Anisotropic chiral Rabi model: which of two sectors lies lower

A doublet (σz = ±1, σ₊ = σ₋† = |↑⟩⟨↓|) couples to untruncated oscillators a and b. In units of a's quantum,
H = a†a + b†b + 0.1σz + 0.2(aσ₊ + a†σ₋) + 1.5(b†σ₊ + bσ₋).
E₁ is the lowest energy among the states that H connects to |0,0,↓⟩ (no quanta in a, none in b), and E₂ the same for |0,0,↑⟩. Enclose E₂ − E₁.

Bounds are rounded outwards (lower ones down, upper ones up), and pivots are rounded down. Gaps come from the printed numbers.

First sector. aσ₊ annihilates |0,0,↓⟩, and b†σ₊ and a†σ₋ alternately generate |0,0,↓⟩, |0,1,↑⟩, |1,1,↓⟩, |1,2,↑⟩, |2,2,↓⟩, …. In this chain d(n) = ⟨n|H|n⟩ and β(n) = ⟨n−1|H|n⟩², counting sites from 0.
|j,j,↓⟩: d(2j) = j + j − 0.1 = 2j − 0.1, β(2j) = 0.04j.
|j,j+1,↑⟩: d(2j+1) = j + (j+1) + 0.1 = 2j + 1.1, β(2j+1) = 2.25(j+1).
Thus d = −0.1, 1.1, 1.9, 3.1, 3.9, 5.1, 5.9, 7.1, … and β = 0, 2.25, 0.04, 4.5, 0.08, 6.75, 0.12, 9, ….

Second sector. bσ₋ annihilates |0,0,↑⟩, and a†σ₋ and b†σ₊ alternately generate |0,0,↑⟩, |1,0,↓⟩, |1,1,↑⟩, |2,1,↓⟩, |2,2,↑⟩, ….
|j,j,↑⟩: d(2j) = j + j + 0.1 = 2j + 0.1, β(2j) = 2.25j.
|j+1,j,↓⟩: d(2j+1) = (j+1) + j − 0.1 = 2j + 0.9, β(2j+1) = 0.04(j+1).
Thus d = 0.1, 0.9, 2.1, 2.9, 4.1, 4.9, 6.1, 6.9, … and β = 0, 0.04, 2.25, 0.08, 4.5, 0.12, 6.75, 0.16, ….

In the first sector, ψ = (50, −34, 3, −2) has Σψ² = 3669 and Σdψ² = −250 + 1271.6 + 17.1 + 12.4 = 1051.1, and the links subtract 2(1700√2.25 + 102√0.04 + 6√4.5) ≥ 5166.2, so ⟨H⟩ ≤ (1051.1 − 5166.2)/3669 ≤ −1.121. For any weight q > 0, a link can lower the energy by at most qψ(n)² + (β/q)ψ(n−1)², by a completed square. So H ≥ diag R, with R(n) = d(n) − q(n) − β(n+1)/q(n+1) and q(0) = 0. In the second sector, q(2j) = 1.5j and q(2j+1) = 0.8(j+1) give
R(2j) = 2j + 0.1 − 1.5j − 0.05 = 0.5j + 0.05,
R(2j+1) = 2j + 0.9 − 0.8(j+1) − 1.5 = 1.2j − 1.4.
Beyond site 3, R(n) ≥ R(5) = 1 ≥ x = −0.219, so there the pivots of H − x, eliminated inwards by p(n) = d(n) − x − β(n+1)/p(n+1), are at least q(n). From q(4) = 3, rounding down:
p(3): 3.119 − 4.5/3 → 1.619
p(2): 2.319 − 0.08/1.619 → 2.269
p(1): 1.119 − 2.25/2.269 → 0.127
p(0): 0.319 − 0.04/0.127 → 0.004
All are positive, so E₂ ≥ −0.219 > −1.121 ≥ E₁.

Conversely, for E₂, ψ = (13, −20, 13, −1) has Σψ² = 739 and Σdψ² = 16.9 + 360 + 354.9 + 2.9 = 734.7, and the links subtract 2(260√0.04 + 260√2.25 + 13√0.08) ≥ 891.35, so ⟨H⟩ ≤ (734.7 − 891.35)/739 ≤ −0.211. For E₁, q(2j) = 1.25j and q(2j+1) = 1.5(j+1) give
R(2j) = 2j − 0.1 − 1.25j − 1.5 = 0.75j − 1.6,
R(2j+1) = 2j + 1.1 − 1.5(j+1) − 0.032 = 0.5j − 0.432.
Beyond site 3, R(n) ≥ R(4) = −0.1 ≥ x = −1.123, and from q(4) = 2.5:
p(3): 4.223 − 0.08/2.5 → 4.191
p(2): 3.023 − 4.5/4.191 → 1.949
p(1): 2.223 − 0.04/1.949 → 2.202
p(0): 1.023 − 2.25/2.202 → 0.001
Hence 0.902 ≤ E₂ − E₁ ≤ −0.211 + 1.123 = 0.912.

With more digits, and the two gaps' sum relative to the splitting of about 0.907:
last site kept | E₁ | E₂ | both gaps/splitting | decided | time
1 | [−1.126, −1.115] | [−0.66, 0.06] | 0.81 | yes | 4 ms
2 | [−1.1239, −1.1197] | [−0.218, −0.206] | 0.018 | yes | 4 ms
3 | [−1.122032, −1.122004] | [−0.2178, −0.2121] | 0.0063 | yes | 5 ms
4 | [−1.1220235, −1.1220177] | [−0.215266, −0.215211] | 6.7e-5 | yes | 6 ms
So 0.906751 ≤ E₂ − E₁ ≤ 0.906813 from the last row, against 0.2 without the coupling. The last row's upper states have ⟨a†a⟩ ≈ 0.00416, ⟨b†b⟩ ≈ 0.321 and ⟨σz⟩ ≈ −0.367, against ⟨a†a⟩ ≈ 0.787, ⟨b†b⟩ ≈ 0.242 and ⟨σz⟩ ≈ −0.092 (uncertified).

With the couplings scaled by λ:
λ | E₂ − E₁
0.25 | [0.304, 0.305]
0.5 | [0.542, 0.543]
0.75 | [0.794, 0.795]
1 | [0.906, 0.907]
1.25 | [0.926, 0.927]
1.5 | [0.926, 0.927]
2 | [0.905, 0.906]